Spectral gap of a quantum graph with nine vertices and twelve wires

The wires are AB, BC, CE, CF, DE of length 1; AG, CD of length 2; AH, BD, FI of length 3; EG, FG of length 4. The Hamiltonian is −d²/dx², with ψ continuous and outgoing slopes that add up to zero at each vertex, so λ₁ = 0. Bound the gap λ₂. Does an extra wire raise it or lower it?

Bounds are rounded outwards (lower ones down, upper ones up). Percentages and ratios come from the printed bounds.

Cutting AH or FI disconnects the graph, so rearrangement compares it only with an interval of the same length 26 (Nicaise): λ₂ ≥ π²/676 ≥ 0.0146.

From above, take ψ linear on each wire, with A = −5, B = −2, C = 1, D = 1, E = 1, F = 5, G = −2, H = −12, I = 12.

wire | ℓ | ∫ψ′² | ∫ψ | ∫ψ²
AB | 1 | 9 | −7/2 | 13
AG | 2 | 9/2 | −7 | 26
AH | 3 | 49/3 | −51/2 | 229
BC | 1 | 9 | −1/2 | 1
BD | 3 | 3 | −3/2 | 3
CD | 2 | 0 | 2 | 2
CE | 1 | 0 | 1 | 1
CF | 1 | 16 | 3 | 31/3
DE | 1 | 0 | 1 | 1
EG | 4 | 9/4 | −2 | 4
FG | 4 | 49/4 | 6 | 76/3
FI | 3 | 49/3 | 51/2 | 229
all | 26 | 266/3 | −3/2 | 1634/3

With its mean removed, λ₂ ≤ (266/3)/(1634/3 − (−3/2)²/26) = 27664/169909 ≤ 0.1629.

On all such functions, ∫ψ′² − 0.15∫ψ² has the diagonal (1.533, 2.083, 3.25, 1.533, 1.95, 1.183, 0.5, 0.1833, 0.1833) and the off-diagonals −1.025 for ℓ = 1, −0.55 for ℓ = 2, −0.4083 for ℓ = 3 and −0.35 for ℓ = 4. Of its pivots 1.53, 1.40, 2.50, 1.13, −0.147, 5.53, 1.26, 0.099, 0.035, one is negative, so these functions' gap exceeds 0.15. The rest of a general ψ vanishes at the vertices, adds its energy without a cross term, and costs at least π²/16. By Cauchy–Schwarz, 1/λ₂ ≤ 1/0.15 + 16/π², so λ₂ ≥ 0.1206. Dividing the wires into equal elements, the same two arguments give:

length | nodes | lower | upper | width/upper | time
1 | 23 | 0.1439 | 0.1461 | 1.5% | 3 ms
1/2 | 49 | 0.14421 | 0.14475 | 0.37% | 4 ms
1/4 | 101 | 0.14428 | 0.14443 | 0.10% | 10 ms
1/8 | 205 | 0.144305 | 0.144339 | 0.024% | 40 ms

On a wire of length ℓ, a solution of energy k² is fixed by its end values, which allows an exact count. The number of levels below k² is Σ⌊kℓ/π⌋ plus the number of negative Gaussian pivots of the vertex matrix with diagonal Σ cot kℓ and off-diagonals −1/sin kℓ.

Here every kℓ is below π, so only the pivots count.

k | pivots, A to I | count
0.37988 | 4.02, 3.66, 6.58, 2.91, −0.564, 10.7, 3.20, 0.210, 3.4×10⁻⁵ | 1
0.37989 | 4.02, 3.66, 6.58, 2.91, −0.564, 10.7, 3.20, 0.210, −5.9×10⁻⁵ | 2

The count alone gives 0.1443088 ≤ λ₂ ≤ 0.1443165, and its lower bound is 9.9 times the first one.

An extra wire adds both a connection and some length. The same count is repeated for four of the 36 pairs of vertices, starting where the trial ψ differs most.

added | ℓ | trial ψ at its vertices | new λ₂ ≥ | new λ₂ ≤ | change of midpoint
HI | 1 | −12, 12 | 0.17501 | 0.17502 | +21%
HI | 3 | −12, 12 | 0.12443 | 0.12444 | −14%
HI | 8 | −12, 12 | 0.064867 | 0.064868 | −55%
EI | 1 | 1, 12 | 0.15950 | 0.15951 | +11%
EI | 3 | 1, 12 | 0.14421 | 0.14422 | −0.07%
EI | 8 | 1, 12 | 0.083800 | 0.083801 | −42%
AE | 1 | −5, 1 | 0.15552 | 0.15553 | +7.8%
AE | 3 | −5, 1 | 0.14776 | 0.14777 | +2.4%
AE | 8 | −5, 1 | 0.12252 | 0.12253 | −15%
DG | 1 | 1, −2 | 0.14527 | 0.14528 | +0.67%
DG | 3 | 1, −2 | 0.14473 | 0.14474 | +0.29%
DG | 8 | 1, −2 | 0.13195 | 0.13196 | −8.6%

Among these, the largest rise is 21%, for HI of length 1, and the largest fall is 55%, for HI of length 8.